Closed-walk bounds for the Γ-matrix Kitaev model on a modulated square lattice, K = (3, 2, 2, 1)

Spins 3/2, each with five anticommuting Hermitian matrices Γ that square to 1, sit on an infinite square lattice with a periodic pattern of couplings. Its 2D cell has eight sites (A1, A2, B1 to B4, C, D), and B3(0,1) is B3 shifted by (0,1) cells. Each cell's 16 bonds form four classes of equivalent bonds:
class 1, K₁ = 3: A1–B2, A1–B3(0,1), A2–B1, A2–B4 (making three-site paths)
class 2, K₂ = 2: B1–C, B2–C, B3–C, B4–C(−1,0) (making four-arm stars)
class 3, K₃ = 2: B1–D(0,1), B2–D(1,1), B3–D, B4–D (making four-arm stars)
class 4, K₄ = 1: A1–B1, A1–B4(1,1), A2–B2(−1,0), A2–B3 (making three-site paths)
At these couplings classes 2 and 3 are also equivalent to each other, but only symmetries that keep each class are used.
A site uses a different Γ for each of its bonds in H = Σ K ΓᵢΓⱼ. Bound the ground-state energy per site, e, without assuming a flux sector.

Bounds are rounded outwards (lower ones down, upper ones up), and any percentage after “over” down. Gaps come from the printed bounds.

Kitaev's mapping turns H into free Majorana fermions with conserved bond signs uᵢⱼ = −uⱼᵢ = ±1. For the best signs, e = −⟨|ε|⟩/2, averaged over the eigenvalues ε of Mᵢⱼ = iKuᵢⱼ. Row sums show |ε| ≤ 8. The moments μₙ = ⟨εⁿ⟩ count closed walks, and odd loops cancel against their reverses. Let w₁, w₂, w₃, w₄, w₅, w₆ be the mean product of iu around these loops, from −1 (π flux) to 1:
w₁: A1–B1–C–B2, four squares a cell
w₂: A2–B3–D–B4, four squares a cell
w₃: A2–B1–C–B3–D–B4, four hexagons a cell
w₄: A1–B1–A2–B3–C–B2, four hexagons a cell
w₅: A1–B1–A2–B2(−1,0)–D(0,1)–B3(0,1), four hexagons a cell
w₆: A2–B3–C–B1–D(0,1)–B2(−1,0), four hexagons a cell
With ΣK² = 20 at A1, 18 at B1, 16 at C and 16 at D,
  μ₂ = 18
  μ₄ = 538 + 48w₁ + 48w₂
  μ₆ = 18696 + 3888w₁ + 3888w₂ + 864w₃ + 216w₄ + 216w₅ + 96w₆
  μ₈ = 703534 + 237792w₁ + 237792w₂ + 84096w₃ + 24768w₄ + 24768w₅ + 12416w₆ + 31876v
where −1 ≤ v ≤ 1 averages the 72 further loops a cell that 8 steps can trace.

Cauchy–Schwarz gives e ≥ −√μ₂/2 ≥ −2.1214. An even polynomial that touches t = |ε| from above at 3 and 5 uses more:
  17775 + 3811t² − 83t⁴ + t⁶ − 15360t = (t − 3)²(t − 5)²(79 + 16t + t²) ≥ 0.
Averaging gives 15360⟨|ε|⟩ ≤ 60415 − 96w₁ − 96w₂ + 864w₃ + 216w₄ + 216w₅ + 96w₆, which is at most 61999, at w₁ = −1, w₂ = −1, w₃ = 1, w₄ = 1, w₅ = 1 and w₆ = 1. So e ≥ −61999/30720 > −2.0182.

For a trial sector, take u = 1 along each bond as listed, but −1 on B2–C, B1–D(0,1), A1–B4(1,1) and A2–B3, repeated in every cell. Then w₁ = −1, w₂ = −1, w₃ = 1, w₄ = 1, w₅ = 1 and w₆ = 1, and this sector has μ₄ = 442 and μ₆ = 12312. Hölder's inequality gives e ≤ −√(μ₂³/μ₄)/2 ≤ −1.8162, and polynomials under |ε| of degree 8 and 60 give −1.9472 and −1.9952. An uncertified band sum is −1.9956.

Any even polynomial above |ε| on [0, 8] bounds e from below once every loop is given its worst flux. A linear program picks one of each degree, and Sturm's theorem checks it. The last two columns describe the uncertified optimum, and like the gap they use the loop relations.
degree | loop types | e ≥ | with loop relations | relative gap to −1.9952 | touches at t | w₁, w₂, w₃, w₄
2 | 0 | −2.1214 | −2.1214 | 6.3% | 4.2 | –
4 | 2 | −2.0719 | −2.0719 | 3.8% | 3.9, 8.0 | −1, −1
6 | 6 | −2.0145 | −2.0145 | 0.97% | 2.8, 5.4 | −1, −1, 1, 1
8 | 28 | −2.0145 | −2.0103 | 0.76% | 2.6, 5.3, 8.0 | −1, −1, 1, 1
10 | 112 | −2.0145 | −2.0035 | 0.42% | 2.3, 4.5, 5.8 | −1.00, −1.00, 1, 1
The 3684 loop relations at degree 10 are among the linear inequalities that follow when two loops' signs fix that of a third.

The best lower bound is the table's entry for degree 10 with loop relations, from a separate polynomial that isn't printed. So −2.0035 ≤ e ≤ −1.9952. At degree 10 with the loop relations, w₁ ≥ −0.83 would force e ≥ −1.9949, so over 91% of those squares have π flux; and w₂ ≥ −0.83 would force e ≥ −1.9949, so over 91% of those squares have π flux; and w₃ ≤ 0.83 would force e ≥ −1.9947, so over 91% of those hexagons have zero flux. Only w₁, w₂ and w₃ were tested in this way.